Bounds on ground-state correlations in the Hubbard model on the square lattice of staggered dimers at n = 1

Spin-½ electrons move on an infinite two-dimensional lattice with sites A and B in each cell. Each cell's bonds, with the far end's cell offset in brackets, are of three types:
  α (dimers): A–B, with t = 1
  β (between dimers): B–A(1,0), B–A(0,1), with t = 0.5
  γ (between dimers): B–A(1,1), with t = 0.5
Each site has four bonds.

  H = −Σ_bonds t T_ij + Σ_sites (U/2) q_i²,

with T_ij = Σ_σ (c†_iσ c_jσ + h.c.) and q_i = n_i − 1. Here U = 16. There is n = 1 electron per site, and e is the ground-state energy per site. What can be proved about ⟨q(A00)²⟩ and ⟨S(A00)·S(B00)⟩, with S_i the spin at i, and about other local means, in any ground state averaged over the translations and point symmetries of H? Sites are named by position, so B10 is site B of cell (1,0).

Bounds and proved ranges are rounded outwards (lower ends down, upper ends up). Percentages and ratios come from the printed numbers.

Averaging also over spin rotations and the particle–hole symmetry changes none of the means bounded here. The state's expectation values (moments) have the given density, and obey four more kinds of constraint. Minimizing and maximizing a mean over all symmetric moments that do so is a semidefinite program, whose dual certifies the range.

Positivity: ⟨O†O⟩ ≥ 0 for every O on one bond, and for all linear combinations of the following. Operators are taken from windows: those of radius 0 to 2, counted in bonds, around the sites B00 A11 hold 2, 8 and 18 sites. The largest supplies c_i; b_i. That of radius 1 supplies S_i; {n_i, n_i²}; c_i c_i; c†_i c_j; c_i c_j; q_i c_j; S_i c_j; c†_i c_j c_j; S_i S_j; q_i c_l. Here a pair i, j is a bond; l is two bonds from i; b_iσ = (2n_i,−σ − 1)c_iσ. Adjoints and all spin components are included. Positivity is also imposed for all O on the sites B00 A01 B01 A11. These involve 826 moments and give e ≥ −0.1603.

Energy: a ground state lies below every trial state. Uncorrelated sites, filled at random so as to minimize just the on-site terms, have energy 0. A Hartree–Fock state (local spins up to 0.49, hardly any net spin) gives e ≤ −0.1086. Separate strips holding 7/8 of the bonds, in matrix-product states of bond dimension 120, give e ≤ −0.1445. So the moments' energy is held below −0.1445.

Stationarity: ⟨[H, O]⟩ = 0 for every number-conserving O. A search among O of low degree gave 13 independent equations with no new moments, raising the bound to −0.1594. Of three simple examples, the two most violated without stationarity follow. We write P_ij = c†_i↑ c†_i↓ c_j↓ c_j↑ + h.c., X_ij = Σ_σ (c†_iσ c_jσ + h.c.)(n_i,−σ − ½), Y_ij = Σ_σ (c†_iσ c_jσ + h.c.)(n_i,−σ − n_j,−σ)², S_ij = ½ c†_i σ c_j + h.c. (σ being the Pauli matrices) and R_kij = c†_k↑ c†_k↓ (c_i↓ c_j↑ + c_j↓ c_i↑) + h.c.
O = Σ_σ (n_i,−σ − ½) c†_iσ c_jσ − h.c., with i = B00, j = A00, gives after merging equivalent terms
  −1 + 2⟨q(A00)²⟩ − ⟨q(A00) q(B00)⟩ + 4⟨S(A00)·S(B00)⟩ + 2⟨P(A00,B00)⟩ + 8⟨Y(A00,B00)⟩ + ⟨X(A00,A01)⟩ + 0.5⟨X(A00,A11)⟩ − 0.5⟨q(B00) T(A00,A01)⟩ + 2⟨S(B00)·S(A00,A01)⟩ + ⟨R(B00,A00,A01)⟩ − 0.25⟨q(B00) T(A00,A11)⟩ + ⟨S(B00)·S(A00,A11)⟩ + 0.5⟨R(B00,A00,A11)⟩ = 0.
Without stationarity, the moments found at the lowest and highest ⟨q(A00)²⟩ make it −1.13 and 1.08.
O = Σ_σ (n_i,−σ − ½) c†_iσ c_jσ − h.c., with i = A11, j = B01, gives after merging equivalent terms
  −0.5 + ⟨q(A01)²⟩ + 0.5⟨X(A01,A11)⟩ + ⟨X(A11,A01)⟩ − 0.5⟨q(B01) q(A11)⟩ + 2⟨S(B01)·S(A11)⟩ + ⟨P(B01,A11)⟩ + 8⟨Y(B01,A11)⟩ + 0.5⟨X(A02,A11)⟩ − 0.5⟨q(A11) T(B01,B11)⟩ + 2⟨S(A11)·S(B01,B11)⟩ + ⟨R(A11,B01,B11)⟩ − 0.25⟨q(A11) T(B00,B01)⟩ + ⟨S(A11)·S(B00,B01)⟩ + 0.5⟨R(A11,B00,B01)⟩ − 0.25⟨q(A11) T(B01,B10)⟩ + ⟨S(A11)·S(B01,B10)⟩ + 0.5⟨R(A11,B01,B10)⟩ = 0.
Without stationarity, the moments found at the lowest and highest ⟨q(A00)²⟩ make it −0.31 and 0.26.

Stability: the state is a ground state of H − μN for some chemical potential μ, so ⟨O†[H − μN, O]⟩ ≥ 0. This is imposed for linear combinations of one-site operators from the window of radius 1. Particle–hole symmetry allows μ = 0, so they may add or remove particles. For Hermitian O it is the sum rule ⟨[O, [H, O]]⟩ ≥ 0:
  O = q(A11) gives ⟨T(A11,B11)⟩ + ⟨T(B01,A11)⟩ + 0.5⟨T(B00,A11)⟩ ≥ 0.

The table has the proved ranges as constraints are added, and then as some are weakened again.
constraints | ⟨q(A00)²⟩ | ⟨S(A00)·S(B00)⟩ | seconds
single bonds and energy | 0.0009 to 0.2540 | −0.750 to 0.250 | 0.1
positivity and energy | 0.0096 to 0.0348 | −0.740 to −0.341 | 6
+ stationarity | 0.0165 to 0.0241 | −0.736 to −0.342 | 5
+ stability | 0.0165 to 0.0241 | −0.736 to −0.342 | 6
all four, with the mean-field ceiling −0.1086 | 0.0117 to 0.0315 | −0.736 to −0.047 | 6
no energy ceiling | 0.0000 to 0.0335 | −0.736 to 0.250 | 6
no energy ceiling and no stability | 0.0000 to 1.0000 | −0.736 to 0.250 | 3
For ⟨q(A00)²⟩, stationarity narrows the range by 70%. With no ceiling it is 4.4 times as wide, and there stability cuts 97% of the range. For ⟨S(A00)·S(B00)⟩, stationarity narrows the range by 1.3%. With no ceiling it is 2.5 times as wide.

With all constraints, the proved ranges are these, beside uncertified values.
mean | bonds apart | proved range | best trial state | mean field
⟨q(A00)²⟩ | 0 | 0.0165 to 0.0241 | 0.0176 | 0.0134
⟨T(B00,A11)⟩ | 1 | 0.021 to 0.233 | 0.073 | 0.123
⟨T(B00,A01)⟩ | 1 | 0.040 to 0.199 | 0.058 | 0.123
⟨T(A00,B00)⟩ | 1 | 0.311 to 0.493 | 0.476 | 0.248
⟨S(A00)·S(B00)⟩ | 1 | −0.736 to −0.342 | −0.717 | −0.249
⟨S(B00)·S(A01)⟩ | 1 | −0.412 to 0.101 | −0.045 | −0.245
⟨S(B00)·S(A11)⟩ | 1 | −0.528 to 0.155 | −0.048 | −0.245
⟨S(A01)·S(A10)⟩ | 2 | −0.474 to 0.250 | 0.006 | 0.243
⟨S(A00)·S(A11)⟩ | 2 | −0.259 to 0.250 | 0.045 | 0.243
⟨S(A00)·S(A01)⟩ | 2 | −0.142 to 0.243 | 0.041 | 0.243
⟨q(B00) q(A01)⟩ | 1 | −0.0061 to 0.0019 | −0.0009 | −0.0019
⟨q(B00) q(A11)⟩ | 1 | −0.0063 to 0.0021 | −0.0011 | −0.0019
⟨q(A00) q(B00)⟩ | 1 | −0.0176 to −0.0080 | −0.0146 | −0.0077
⟨P(B00,A01)⟩ | 1 | −0.0019 to 0.0060 | 0.0009 | 0.0019
⟨P(B00,A11)⟩ | 1 | −0.004 to 0.007 | 0.001 | 0.002
⟨P(A00,B00)⟩ | 1 | 0.0086 to 0.0171 | 0.0146 | 0.0077

The sign of the spin correlation is antiferromagnetic for ⟨S(A00)·S(B00)⟩, and left open for ⟨S(B00)·S(A01)⟩, ⟨S(B00)·S(A11)⟩, ⟨S(A01)·S(A10)⟩, ⟨S(A00)·S(A11)⟩ and ⟨S(A00)·S(A01)⟩. The ranges prove, for instance, ⟨T(A00,B00)⟩ > ⟨T(B00,A11)⟩, ⟨T(A00,B00)⟩ > ⟨T(B00,A01)⟩, ⟨q(B00) q(A01)⟩ > ⟨q(A00) q(B00)⟩ and ⟨q(B00) q(A11)⟩ > ⟨q(A00) q(B00)⟩. They exclude the mean-field value of ⟨q(A00)²⟩, ⟨T(A00,B00)⟩, ⟨S(A00)·S(B00)⟩, ⟨q(A00) q(B00)⟩ and ⟨P(A00,B00)⟩. The energy itself is known to 10% of the 0.1445 gained over the uncorrelated sites: −0.1594 ≤ e ≤ −0.1445.